Contact forces on a line: energy bounds for AAAABB with masses 1 : 1

Particles on a continuous line, at zero total momentum, have H = Σpᵢ²/2mᵢ − Σgᵢⱼ δ(xᵢ − xⱼ), with ħ = 1, masses m_A = 1 and m_B = 1, and couplings g_AA = 1, g_AB = 2 and g_BB = 3. Like particles are bosons. Bound the bottom E of the spectrum of AAAABB, and test its stability.

Bounds given as decimals are rounded outwards (lower ones down, upper ones up), and decimal values of ε down. Percentages come from the printed numbers.

Pairs. If the kinetic energy is shared out as Σaᵢⱼpᵢⱼ², with pᵢⱼ conjugate to xᵢ − xⱼ, each attractive pair contributes at least −g²/4a. With μ the reduced mass, the naive a = 1/(10μ) drops the pairs' overall motion, and Hall and Post's a = (mᵢ + mⱼ)/(2μΣm) does not. Their optimized version also mixes spectators' momenta into each pᵢⱼ (particles are numbered alphabetically). Percentages are gaps to the best upper bound, relative to its size.
The attractive pairs AA, AB and BB get a = (1/5, 1/5, 1/5) and E ≥ 6 × (−5/4) + 8 × (−5) − 45/4 = −235/4 (133%), or a = (1/3, 1/3, 1/3) and E ≥ 6 × (−3/4) + 8 × (−3) − 27/4 = −141/4 (40%). With p₁₂ = (p₁ − p₂)/2, p₁₅ = (p₁ − p₅)/2 − (1/9)(p₂ + p₃ + p₄ + p₆) and p₅₆ = (p₅ − p₆)/2, the shares can be a = (0.2096, 0.3888, 0.5296), rounded down, and E ≥ −31.99 (27%).

Orderings. Cut space into the orderings of the particles, and split each contact's g into shares y and y′ for the two orderings that meet there. In one ordering, give the particles numbers u that step up by y from left to right. Completing the squares |∂ᵢΨ + 2mᵢuᵢΨ|², with Σmu shifted to 0, absorbs those shares and leaves the energy ε = −2[Σmu² − (Σmu)²/Σm], so E ≥ min ε. One choice is y = g/2. Another is Barta's, 2mᵢuᵢ = −∂ᵢ ln ψ for ψ = exp(−Σκᵢⱼ|xᵢ − xⱼ|) with κ = μg, and then ε is ψ's local energy. Mirror images are counted together.
Here κ = 1/2 (AA), 1 (AB) and 3/2 (BB).
ordering | ε for y = g/2 | 2mu from ψ | its ε
AAAABB | −257/12 | −7/2, −5/2, −3/2, −1/2, 5/2, 11/2 | −115/4
AAABAB | −95/4 | −7/2, −5/2, −3/2, 1/2, 3/2, 11/2 | −107/4
AAABBA | −377/12 | −7/2, −5/2, −3/2, 1/2, 7/2, 7/2 | −91/4
AABAAB | −281/12 | −7/2, −5/2, −3/2, 1/2, 3/2, 11/2 | −107/4
AABABA | −365/12 | −7/2, −5/2, −3/2, 1/2, 7/2, 7/2 | −91/4
AABBAA | −139/4 | −7/2, −5/2, −3/2, 3/2, 5/2, 7/2 | −83/4
ABAAAB | −245/12 | −7/2, −7/2, −1/2, 1/2, 3/2, 11/2 | −115/4
ABAABA | −107/4 | −7/2, −7/2, −1/2, 1/2, 7/2, 7/2 | −99/4
BAAAAB | −59/4 | −11/2, −3/2, −1/2, 1/2, 3/2, 11/2 | −131/4
Halving is limited by AABBAA, where u = (0, 1/2, 3/2, 3, 4, 9/2) and E ≥ −2[191/4 − (27/2)²/6] = −139/4 (38%). Barta's choice is limited by BAAAAB, and gives E ≥ −131/4 (30%).

Best shares. Maximizing min ε, with y + y′ ≥ g at each contact, is a convex problem, whose solution is rounded here. The last column compares its multipliers with the orderings' probabilities in the best one-term trial state, each rounded so that they add up to 1.
ordering | y | ε | probability
AAAABB | 0.5, 0.5, 0.5, 1.279, 1.5 | −25.35 | 0.119 / 0.110
AAABAB | 0.5, 0.5, 0.965, 0.721, 1.626 | −25.35 | 0.126 / 0.120
AAABBA | 0.5, 0.5, 0.984, 1.5, 0.374 | −25.35 | 0.158 / 0.168
AABAAB | 0.5, 0.66, 1.035, 0.5, 1.63 | −25.35 | 0.125 / 0.120
AABABA | 0.5, 0.672, 1.016, 1.319, 0.37 | −25.34 | 0.156 / 0.168
AABBAA | 0.5, 0.681, 1.5, 0.681, 0.5 | −25.36 | 0.085 / 0.095
ABAAAB | 0.36, 1.34, 0.5, 0.5, 1.633 | −25.34 | 0.114 / 0.106
ABAABA | 0.367, 1.328, 0.5, 1.328, 0.367 | −25.35 | 0.072 / 0.075
BAAAAB | 1.64, 0.5, 0.5, 0.5, 1.64 | −25.35 | 0.045 / 0.038
So E ≥ −25.36, and with six decimals in y, E ≥ −25.345 (0.32%, 0.1 s).

Upper bounds. The state exp(−Σ c × gap between neighbours) is continuous if each rate c depends only on the two groups that the gap separates, and an ordering then has weight Π1/c, as does its mirror image.
Barta's ψ has c = 7/2 (A|AAABB), 11/2 (B|AAAAB), 6 (AA|AABB), 7 (AB|AAAB), 8 (BB|AAAA), 15/2 (AAA|ABB) and 15/2 (AAB|AAB), and the weighted mean of its ε gives E ≤ −25.11. Rates (3.7, 5.2, 6.2, 7, 7.6, 7.6, 7.6) give −25.235, and a sum of six such terms gives −25.265 (9.5 s).

Result. The same method bounds the fragments, whose energies are the break-up thresholds. For the whole cluster, −25.345 ≤ E ≤ −25.265. The thresholds obey E(AAABB) ≥ −16.852, E(AABB) + E(AA) ≥ −10.584, E(AAAAB) ≥ −10.210 and E(AAAB) + E(AB) ≥ −6.860, and the rest are no lower than the last, so AAAABB is stable by at least 8.4.